Order of two Bloch levels at R in a simple cubic lattice with space group P4₂32

A particle in the infinite continuum has H = −∇² + V, with

V = 4 C₁ − 1.5 C₂ − C₃
C₁ = sin x sin y sin z
C₂ = cos 2x cos y − cos 2x cos z + cyclic
C₃ = cos(2x + 2y) + cos(2x − 2y) + cyclic

Lengths are in units of a/2π and energies of (2πħ/a)²/2m, for a cube of side a. Reciprocal vectors G = (h, j, l) have integer entries, and |G|² = h² + j² + l².

At Bloch vector k = (1/2, 1/2, 1/2), sector A is odd under (x, y, z) → (−x + π, z + π, y + π) and (−y + π, x + π, z + π). Sector B is even under (−x + π, z + π, y + π) and (y, z, x). Bound their lowest levels, E_A and E_B, and Δ = E_B − E_A. “+ cyclic” adds the two images, under x → y → z → x, of all the terms before it in its sum.

Bounds are rounded outwards (lower ones down, upper ones up), and each term in a sum's upper bound is rounded up. Percentages, and bounds on Δ for this V, come from the printed numbers.

Term by term V ≥ −(4×1 + 1.5×6 + 1×6) = −19, and subdividing the cell proves V ≥ v = −10.1.

Sector A has symmetrized waves of kinetic energy 0.75, 2.75, 4.75, …, of which seven are needed.

function | kinetic energy t | mean square
f₁ = cos(x/2) cos(y/2) cos(z/2) − sin(x/2) sin(y/2) sin(z/2) | 0.75 | 1/4
f₂ = cos(3x/2) cos(y/2) cos(z/2) + sin(3x/2) sin(y/2) sin(z/2) + cyclic | 2.75 | 3/4
f₃ = cos(3x/2) cos(3y/2) cos(z/2) − sin(3x/2) sin(3y/2) sin(z/2) + cyclic | 4.75 | 3/4
f₄ = cos(3x/2) cos(3y/2) cos(3z/2) + sin(3x/2) sin(3y/2) sin(3z/2) | 6.75 | 1/4
f₅ = cos(5x/2) cos(3y/2) cos(z/2) + sin(5x/2) sin(y/2) sin(3z/2) + cyclic | 8.75 | 3/4
f₆ = sin(5x/2) sin(3y/2) sin(z/2) + cos(5x/2) cos(y/2) cos(3z/2) + cyclic | 8.75 | 3/4
f₇ = cos(5x/2) cos(5y/2) cos(z/2) − sin(5x/2) sin(5y/2) sin(z/2) + cyclic | 12.75 | 3/4

C₁f₁ = −(1/8) f₁ + (1/8) f₂ − (1/8) f₃ + (1/8) f₄
C₂f₁ = (1/4) f₅ − (1/4) f₆
C₃f₁ = (1/2) f₃ + (1/2) f₅ + (1/2) f₆ + (1/2) f₇
Vf₁ = −0.5 f₁ + 0.5 f₂ − f₃ + 0.5 f₄ − 0.875 f₅ − 0.125 f₆ − 0.5 f₇

So f₁ has energy θ = 0.75 − 0.5 = 0.25, and squared couplings (after normalization) w₂ = 0.5²×3 = 0.75, w₃ = 1²×3 = 3, w₄ = 0.5² = 0.25, w₅ = 0.875²×3 = 2.296875, w₆ = 0.125²×3 = 0.046875 and w₇ = 0.5²×3 = 0.75. Orthogonal to f₁, H ≥ t + v ≥ 2.75 − 10.1 = −7.35. By the Schur complement, any E below −7.35 with Σ w/(t + v − E) ≤ θ − E is a lower bound. At E = −7.48 the sum is 0.75/0.13 + 3/2.13 + 0.25/4.13 + 2.34375/6.13 + 0.75/10.13 ≤ 5.770 + 1.409 + 0.061 + 0.383 + 0.075 = 7.698, and θ − E = 7.73, so E_A ≥ −7.48. Temple's inequality gives nothing from f₁, since −7.35, the bound on the sector's second level, doesn't exceed θ. V averages −1 in f₃, so f₁ + u f₃ has energy (0.25 − 6 u + 11.25 u²)/(1 + 3 u²), and u = 0.24 gives E_A ≤ −0.46.

Sector B starts at t = 0.75, 2.75, 4.75, …, of which seven are needed.

function | t | mean square
g₁ = cos(x/2) cos(y/2) cos(z/2) + sin(x/2) sin(y/2) sin(z/2) | 0.75 | 1/4
g₂ = cos(3x/2) cos(y/2) cos(z/2) − sin(3x/2) sin(y/2) sin(z/2) + cyclic | 2.75 | 3/4
g₃ = cos(3x/2) cos(3y/2) cos(z/2) + sin(3x/2) sin(3y/2) sin(z/2) + cyclic | 4.75 | 3/4
g₄ = cos(3x/2) cos(3y/2) cos(3z/2) − sin(3x/2) sin(3y/2) sin(3z/2) | 6.75 | 1/4
g₅ = cos(5x/2) cos(3y/2) cos(z/2) − sin(5x/2) sin(y/2) sin(3z/2) + cyclic | 8.75 | 3/4
g₆ = sin(5x/2) sin(3y/2) sin(z/2) − cos(5x/2) cos(y/2) cos(3z/2) + cyclic | 8.75 | 3/4
g₇ = cos(5x/2) cos(5y/2) cos(z/2) + sin(5x/2) sin(5y/2) sin(z/2) + cyclic | 12.75 | 3/4

C₁g₁ = (1/8) g₁ − (1/8) g₂ + (1/8) g₃ − (1/8) g₄
C₂g₁ = (1/4) g₅ + (1/4) g₆
C₃g₁ = (1/2) g₃ + (1/2) g₅ − (1/2) g₆ + (1/2) g₇
Vg₁ = 0.5 g₁ − 0.5 g₂ − 0.5 g₄ − 0.875 g₅ + 0.125 g₆ − 0.5 g₇

Here θ = 0.75 + 0.5 = 1.25, and w₂ = 0.5²×3 = 0.75, w₄ = 0.5² = 0.25, w₅ = 0.875²×3 = 2.296875, w₆ = 0.125²×3 = 0.046875 and w₇ = 0.5²×3 = 0.75. E must stay below 2.75 − 10.1 = −7.35. At E = −7.45 the sum is 0.75/0.1 + 0.25/4.1 + 2.34375/6.1 + 0.75/10.1 ≤ 7.500 + 0.061 + 0.385 + 0.075 = 8.021, and θ − E = 8.7, so E_B ≥ −7.45. Temple fails, as −7.35 ≤ θ. V averages 0 in g₂, so g₁ + u g₂ has energy (1.25 − 3 u + 8.25 u²)/(1 + 3 u²), and u = 0.26 gives E_B ≤ 0.86.

So far −6.99 ≤ Δ ≤ 8.34, which leaves the order open. Now let P project on a sector's n functions of least kinetic energy, listed above or not. Ritz's upper bound ignores the rest. Schur's lower bound keeps the couplings to them, but lowers V to −10.1 among them. Aronszajn's lowers W = V + 10.1 ≥ 0 to WP(PWP)⁻¹PW, and also bounds the second level, which Temple's inequality needs.

sector | n | Ritz (upper) | Schur | Aronszajn | Temple | (upper − best lower)/splitting | time
A | 1 | 0.25 | −7.48 | −7.38 | no bound | 318% | 3 ms
A | 3 | −1.01 | −4.70 | −4.01 | no bound | 125% | 3 ms
A | 7 | −1.73 | −2.65 | −2.45 | −4.73 | 30% | 3 ms
A | 17 | −2.054 | −2.126 | −2.118 | −2.425 | 2.7% | 4 ms
A | 40 | −2.0989 | −2.1003 | −2.1002 | −2.1139 | 0.054% | 6 ms
A | 94 | −2.0999940 | −2.0999975 | −2.0999974 | −2.1000693 | 0.00014% | 15 ms
B | 1 | 1.25 | −7.45 | −7.37 | no bound | 359% | 4 ms
B | 3 | 0.84 | −3.69 | −3.49 | no bound | 180% | 4 ms
B | 7 | 0.45 | −0.23 | −0.14 | −6.94 | 25% | 5 ms
B | 17 | 0.311 | 0.292 | 0.293 | 0.182 | 0.75% | 5 ms
B | 40 | 0.29984 | 0.29949 | 0.29950 | 0.29439 | 0.014% | 8 ms
B | 94 | 0.2995752 | 0.2995739 | 0.2995739 | 0.2995380 | 5.4×10⁻⁵% | 18 ms

Hence 2.3995679 ≤ Δ ≤ 2.3995726, and A is lower. Among all the levels at this k (uncertified), E_B is band 11.

First-order perturbation theory gives Δ = 1. Second order gives 0.25 − 0.75/2 − 3/4 − 0.25/6 − 2.34375/8 − 0.75/12 ≈ −1.272 for A, which is provably too high, by about 35% of |Δ|. For B it gives 1.25 − 0.75/2 − 0.25/6 − 2.34375/8 − 0.75/12 ≈ 0.478, which is provably too high, by about 7.4% of |Δ|.

By Hellmann–Feynman, ⟨C⟩ is a level's slope in that term's amplitude. The means in the converged states are uncertified, and the last column is proved.

term | mean in f₁ | in state A | in g₁ | in state B | Δ without the term
C₁ | −1/8 | −0.68 | 1/8 | −0.06 | [−0.000001, 0.000001]
C₂ | 0 | 0.07 | 0 | 0.03 | [2.37, 2.38]
C₃ | 0 | 2.26 | 0 | 1.19 | [1.27, 1.28]